Testing a trial state with one node for a sextic single well

A particle on the line has H = −d²/dx² + V with V = 2x⁶ − x² + x (ħ²/2m = 1). E₀ < E₁ < … are its levels. The state ψ = (x − 1/8)φ with φ = e^(−x²) has as many nodes as the eigenfunction of E₁, and mean energy C. Prove or refute the claim E₁ ≤ C.

Bounds are rounded outwards (lower ones down, upper ones up), and C is rounded towards E₁. Gaps and percentages come from the rounded numbers as printed.

The variational principle covers the trial state only if it is orthogonal to the exact lowest state. Here ψ′/φ = −2x² + x/4 + 1. Averaging over the normalized φ², x is Gaussian with mean 0 and variance 1/4, so ⟨x⟩ = 0, ⟨x²⟩ = 1/4, ⟨x³⟩ = 0, ⟨x⁴⟩ = 3/16, ⟨x⁶⟩ = 15/64, ⟨x⁷⟩ = 0 and ⟨x⁸⟩ = 105/256. Then
  norm = ⟨x² − x/4 + 1/64⟩ = 1/4 + 1/64 = 17/64
  kinetic = ⟨4x⁴ − x³ − 63x²/16 + x/2 + 1⟩ = 3/4 − 63/64 + 1 = 49/64
  potential = ⟨2x⁸ − x⁷/2 + x⁶/32 − x⁴ + 5x³/4 − 17x²/64 + x/64⟩ = 105/128 + 15/2048 − 3/16 − 17/256 = 1175/2048
so C = (49/64 + 1175/2048)/(17/64) = 2743/544 > 5.04.

The harmonic potential V₀ = 4x² + x has levels eₙ = 2(2n + 1) − 1/16. Since
  V − V₀ + 49/16 = 2x⁶ − 5x² + 49/16 = 2x²(x² − 1)² + 4(x² − 7/8)² ≥ 0
min–max gives E₁ ≥ 95/16 − 49/16 = 23/8.

A second Ritz value is always an upper bound. Take φ = e^(−5x²/4) and the orthogonal χ = xφ. Matrix elements are taken as (g, Hh) = ∫(g′h′ + Vgh). Averaging over the normalized φ², x is Gaussian with mean 0 and variance 1/5, so ⟨x⟩ = 0, ⟨x²⟩ = 1/5, ⟨x³⟩ = 0, ⟨x⁴⟩ = 3/25, ⟨x⁶⟩ = 3/25, ⟨x⁷⟩ = 0 and ⟨x⁸⟩ = 21/125. Then
  (φ, Hφ) = ⟨2x⁶ + 21x²/4 + x⟩ = 6/25 + 21/20 = 129/100
  (φ, Hχ) = ⟨2x⁷ + 21x³/4 + x² − 5x/2⟩ = 1/5
  (χ, Hχ) = ⟨2x⁸ + 21x⁴/4 + x³ − 5x² + 1⟩ = 42/125 + 63/100 − 1 + 1 = 483/500
  ‖χ‖² = ⟨x²⟩ = 1/5
The Ritz values solve (E − 129/100)(E − 483/100) = 1/5, so E₀ ≤ 153/50 − √((177/100)² + 1/5) < 1.24 and E₁ ≤ 153/50 + √((177/100)² + 1/5) < 4.89. That is less than C, so the claim is true here.

So 2.87 ≤ E₁ ≤ 4.89, a gap of 57% of the spacing E₁ − E₀ (3.55). Numerically (uncertified) E₁ ≈ 4.557. On the same scale the lower bound misses it by 48%, and the upper by 9.4%.